The order of the low levels of LiH₆⁷⁺ (pentagonal bipyramid, R = 1.5 bohr)

Two electrons move in the continuum around fixed nuclei: Li and H(1) are the poles of a pentagonal bipyramid with every edge R, and H(2), H(3), H(4), H(5) and H(6) go round its equator, where R = 1.5. In atomic units Ĥ = h₁ + h₂ + 1/r₁₂, with h = −∇²/2 − 3/r_Li − 1/r_H(1) − 1/r_H(2) − 1/r_H(3) − 1/r_H(4) − 1/r_H(5) − 1/r_H(6). Energies omit the nuclear repulsion, 10·1/1.5 + 5·3/1.5 + 3/1.577 + 5·1/2.427 ≈ 20.629. The point group is C5v, with Li at (0, 0, 0.61), H(1) at (0, 0, −0.96) and H(2) at (1.28, 0, −0.18) and the others placed by symmetry. Levels are numbered 1¹A₁, 2¹A₁, … in each sector. How much of their order can be proved?

Bounds are rounded outwards (lower ones down, upper ones up). Gaps come from the printed numbers.

The states of h below −2.77 are counted by the eigenvalues above 1 of its Birman–Schwinger kernel. Expanding that in 1428 Sturmians, with a bound on the rest, shows that eigenvalue number 14 is at most 0.962, so there are only 13: 5×a₁ + 3×e₁ + e₂. Gaussian orbitals |i⟩ approximate those, and 3×a₁ + e₂ + e₁ more allow for correlation. Bounds on their residuals prove h ≥ Σ eᵢ|i⟩⟨i| − 2.77(1 − P), where P projects on all 20. These are the main ones used below, with their radius about the centre of charge, their mean inverse distance from each kind of centre (which shows where they sit) and their e:

orbital | √⟨r²⟩ | ⟨1/r_Li⟩ | ⟨1/r_H(1)⟩ | ⟨1/r_H(2)⟩ | e
1a₁ | 0.792 | 2.92 | 0.68 | 0.69 | −8.536
2a₁ | 1.14 | 1.07 | 1.19 | 0.76 | −5.799
1e₁ | 1.30 | 0.86 | 0.70 | 0.78 | −5.233
3a₁ | 1.59 | 0.84 | 0.83 | 0.65 | −4.255
1e₂ | 1.6 | 0.64 | 0.60 | 0.75 | −3.841
4a₁ | 1.6 | 0.83 | 0.93 | 0.57 | −3.766
2e₁ | 1.7 | 0.78 | 0.64 | 0.60 | −3.572

Without repulsion a configuration has its bare energy, the sum of its e. A state with an electron outside P is only known to lie above −8.536 − 2.77 = −11.306, a ceiling on every bound from these orbitals. Bazley's projection restores part of the repulsion: by Cauchy–Schwarz, 1/r₁₂ is at least the operator that is (Q r₁₂ Q)⁻¹ on a set Q of configurations and 0 elsewhere, so that replacement lowers every level. Here Q holds all 400 products, and the true Ĥ in the same space gives upper bounds (41 s). Each gap is relative to the level's distance below the one-electron ion at −8.535.

level | leading configuration (uncertified) | its bare energy | lower | upper | gap
1¹A₁ | (1a₁)² 95% | −8.536 − 8.536 = −17.072 | −15.553 | −15.406 | 2.1%
1³A₁ | 1a₁ 2a₁ 99% | −8.536 − 5.799 = −14.335 | −13.601 | −13.584 | 0.34%
2¹A₁ | 1a₁ 2a₁ 93% | −8.536 − 5.799 = −14.335 | −13.399 | −13.316 | 1.7%
1³E₁ | 1a₁ 1e₁ 99% | −8.536 − 5.233 = −13.769 | −13.038 | −13.012 | 0.58%
1¹E₁ | 1a₁ 1e₁ 97% | −8.536 − 5.233 = −13.769 | −12.959 | −12.905 | 1.2%
2³A₁ | 1a₁ 3a₁ 98% | −8.536 − 4.255 = −12.791 | −12.137 | −12.111 | 0.73%
3¹A₁ | 1a₁ 3a₁ 94% | −8.536 − 4.255 = −12.791 | −12.077 | −12.025 | 1.5%
1³E₂ | 1a₁ 1e₂ over 99% | −8.536 − 3.841 = −12.377 | −11.781 | −11.743 | 1.2%
1¹E₂ | 1a₁ 1e₂ 99% | −8.536 − 3.841 = −12.377 | −11.775 | −11.732 | 1.3%
3³A₁ | 1a₁ 4a₁ 97% | −8.536 − 3.766 = −12.302 | −11.637 | −11.593 | 1.4%
4¹A₁ | 1a₁ 4a₁ 93% | −8.536 − 3.766 = −12.302 | −11.568 | −11.483 | 2.9%
2³E₁ | 1a₁ 2e₁ 98% | −8.536 − 3.572 = −12.108 | −11.465 | −11.423 | 1.5%
2¹E₁ | 1a₁ 2e₁ 95% | −8.536 − 3.572 = −12.108 | −11.424 | −11.357 | 2.4%

The same calculation puts every other level at −11.306 or above, so exactly 4·1 + 3·2 + 3·3 + 3·6 = 37 states lie lower, counting each level's spin and spatial degeneracy. The proved order is 1¹A₁ < 1³A₁ < 2¹A₁ < 1³E₁ < 1¹E₁ < 2³A₁ < 3¹A₁ < {1³E₂, 1¹E₂} < 3³A₁ < 4¹A₁ < {2³E₁, 2¹E₁}, with overlapping enclosures in braces.

Separate Temple–Lehmann bounds with correlated Gaussians narrow 1¹A₁ to [−15.419080, −15.418361], 1³A₁ to [−13.586643, −13.586262] and 1³E₁ to [−13.015630, −13.015185].

Where one configuration makes up at least half of both a triplet and a singlet of the same symmetry, the best of these enclosures test Hund's rule. The means are those of the pure configuration in each spin:

configuration | levels | ⟨r₁₂⟩ | ⟨1/r₁₂⟩ | singlet − triplet | lower level
1a₁ 2a₁ | 1³A₁, 2¹A₁ | 1.48, 1.33 | 0.770, 1.05 | [0.187262, 0.270643] | triplet
1a₁ 1e₁ | 1³E₁, 1¹E₁ | 1.48, 1.35 | 0.781, 0.926 | [0.056185, 0.110630] | triplet
1a₁ 3a₁ | 2³A₁, 3¹A₁ | 1.63, 1.60 | 0.699, 0.816 | [0.034, 0.112] | triplet
1a₁ 1e₂ | 1³E₂, 1¹E₂ | 1.75, 1.75 | 0.641, 0.660 | [−0.032, 0.049] | undecided
1a₁ 4a₁ | 3³A₁, 4¹A₁ | 1.70, 1.64 | 0.725, 0.854 | [0.025, 0.154] | triplet
1a₁ 2e₁ | 2³E₁, 2¹E₁ | 1.72, 1.68 | 0.700, 0.791 | [−0.001, 0.108] | undecided